Gap of a valence-bond solid of spins 2 and 3

An infinite chain repeats the sites A, B, C, of spins 2, 2, 3. H = Σhᵢ has P(4) on AB, P(3) + P(4) + P(5) on BC and 4P(3) + 4P(4) + 4P(5) on CA, where P(J) projects two neighbours on total spin J. Bound the bulk gap Δ.

All bounds are rounded outwards (lower ones down, upper ones up). The percentage width comes from the printed bounds, as does the percentage after “at least”, which is rounded down.

The ground state Ω has n = 1, 3, 3 spin-½ singlets on AB, BC, CA, which caps J at 3, 2, 2, and is unique by the AKLT argument. With x = Sᵢ·Sᵢ₊₁:
AB: J = 0, 1, 2, 3, 4 has x = −6, −5, −3, 0, 4, so h = (x + 6)(x + 5)(x + 3)x/2520
BC: J = 1, 2, 3, 4, 5 has x = −8, −6, −3, 1, 6, so h = (x + 8)(x + 6)(3x² − 26x + 63)/2520
CA: J = 1, 2, 3, 4, 5 has x = −8, −6, −3, 1, 6, so h = (x + 8)(x + 6)(3x² − 26x + 63)/630

Upper bounds. The single mode ΣuᵢSᵢᶻΩ is orthogonal to Ω. Sᵢᶻ raises a bond's total spin J by at most 1, so the bond costs K|uᵢ − uᵢ₊₁|², with K the product of the top J's probability, the mean squared matrix element and the first penalty. Correlations are ⟨SᵢᶻSⱼᶻ⟩ = (Sᵢ+1)(Sⱼ+1)/3 times −n/(n+2) for each bond between.
bond | J: probability | squared element | K | −n/(n+2)
AB | 0: 1/10, 1: 27/100, 2: 7/20, 3: 7/25 | 3 → 4: 3/7 | 3/25 | −1/3
BC | 1: 3/5, 2: 2/5 | 2 → 3: 6/5 | 12/25 | −3/5
CA | 1: 3/5, 2: 2/5 | 2 → 3: 6/5 | 48/25 | −3/5
For uᵢ = (−1)ⁱ a cell has energy 252/25 and squared norm 334/11, so Δ ≤ 1386/4175. Multiplying uᵢ by 2, 6, −1 on A, B, C changes these to 108/5 and 1284/11, so Δ ≤ 99/535. Optimizing a plane wave that alters Ω's matrix-product tensors on 1, 2, 3 sites (22, 104, 614 parameters, 3 s) gives Δ ≤ 0.185, 0.154, 0.147 at a phase per cell of π. On 2 sites, waves with Sᶻ = 0, 1, 2 give 0.154, 0.154, 0.419.

On three sites the penalized spins of the two bonds overlap by 6j symbols. The lowest sectors of h₁ + h₂ with several states in which both bonds can be penalized:
sites | total spin | bond spins | overlaps | least nonzero level
ABC | 1 | 4 × 3 | [[1/√70]] | 70E² − 140E + 69 = 0, E = (70 − √70)/70
ABC | 2 | 4 × 3,4 | [[√21/14,1/14]] | (E − 1)(98E² − 196E + 87) = 0, E = (14 − √22)/14
ABC | 3 | 4 × 3,4,5 | [[√385/35,√55/35,√5/70]] | (E − 1)²(980E² − 1960E + 627) = 0, E = (70 − √1765)/70
ABC | 4 | 4 × 3,4,5 | [[√231/21,3/7,1/√84]] | (E − 1)²(196E² − 392E + 55) = 0, E = (14 − √141)/14
BCA | 1 | 3 × 3 | [[2/5]] | 4/5
BCA | 2 | 3,4 × 3,4 | [[7/10,√21/14], [√21/14,1/14]] | 1225E⁴ − 12250E³ + 36949E² − 31620E + 5760 = 0, E = 0.2486
BCA | 3 | 3,4,5 × 3,4,5 | [[19/60,√7/4,√77/42], [√7/4,41/140,√11/70], [√77/42,√11/70,1/210]] | 0.8085
BCA | 4 | 3,4,5 × 3,4,5 | [[−7/12,√231/28,√11/6], [√231/28,87/140,3√21/70], [√11/6,3√21/70,1/30]] | (E − 5)²(49E² − 245E + 195) = 0, E = (35 − √445)/14
CAB | 1 | 3 × 4 | [[1/√70]] | 35E² − 175E + 138 = 0, E = 0.9811
CAB | 2 | 3,4 × 4 | [[√21/14], [1/14]] | 6/7
CAB | 3 | 3,4,5 × 4 | [[√385/35], [√55/35], [√5/70]] | (E − 4)²(245E² − 1225E + 627) = 0, E = 0.5789
CAB | 4 | 3,4,5 × 4 | [[√231/21], [3/7], [1/√84]] | (E − 4)²(49E² − 245E + 55) = 0, E = (35 − √1005)/14
Over all sectors, listed or not, the nonzero levels are at least 0.1518 on ABC; 0.2485 on BCA; 0.2355 on CAB. As H² ≥ Σ(hᵢ + hᵢ₊₁)² − Σhᵢ², and h² is at most its largest weight times h, H² ≥ γH holds with γ, set by CA, equal to 0.2485 + 0.2355 − 4, which is not positive.

Lower bounds. Let εₘ be the least nonzero level of m consecutive terms with open ends. Terms more than 1 apart commute, so their products are ≥ 0, and ‖h‖ ≤ 4. Squaring the block and adding its translates, as Knabe did, then gives Δ ≥ (mεₘ − 4)/(m − 1), which no length below makes positive. More flexibly, a semidefinite program makes Σᵢⱼhᵢhⱼ/(m − |i − j|) − γΣhᵢ/m + Y⊗1 − 1⊗Y ≥ 0 on the block, where Y acts on the excited states of m − 1 terms, within each total spin. Over all translates Y cancels and only distant products are missing, so H² ≥ γH and Δ ≥ γ.
m | largest matrix | εₘ ≥ | its total spin and sites | unknowns in Y | γ | seconds
2 | 5 | 0.1518 | 4, ABC | 7 | fails (≈ −0.98) | 0.07
3 | 22 | 0.1728 | 2, ABCA | 126 | fails (≈ −0.030) | 0.3
4 | 97 | 0.1631 | 4, ABCAB | 2688 | 0.123 | 8
5 | 433 | 0.1661 | 1, ABCABC | – | not run | 2

What mattered at m = 4. Each version of that inequality is limited by a worst block state (uncertified), whose products at distance 0, 1, … add up to about the best γ, in units of its energy. With Y = 0 it has 6, 31, 52, 11% of its energy on successive terms, whereas Y forces equal shares, on average over where the block starts.
version | % of its energy in the leading parts of h | products by distance | γ
Y = 0 | BC(3): 46, AB(4): 31, CA(3): 15, BC(4): 6, the rest: 2 | 1.508, −1.825, 0.135, 0.001 | none
no products beyond distance 1 | AB(4): 38, BC(3): 37, CA(3): 16, BC(4): 6, the rest: 3 | 1.587, −1.793 | none
full | BC(3): 45, AB(4): 38, CA(3): 12, BC(4): 4, the rest: 1 | 1.403, −1.439, 0.153, 0.007 | 0.123

So 0.123 ≤ Δ ≤ 0.147, a width of 16% of the upper bound. The bound from the best explicit u above is too high by at least 25%.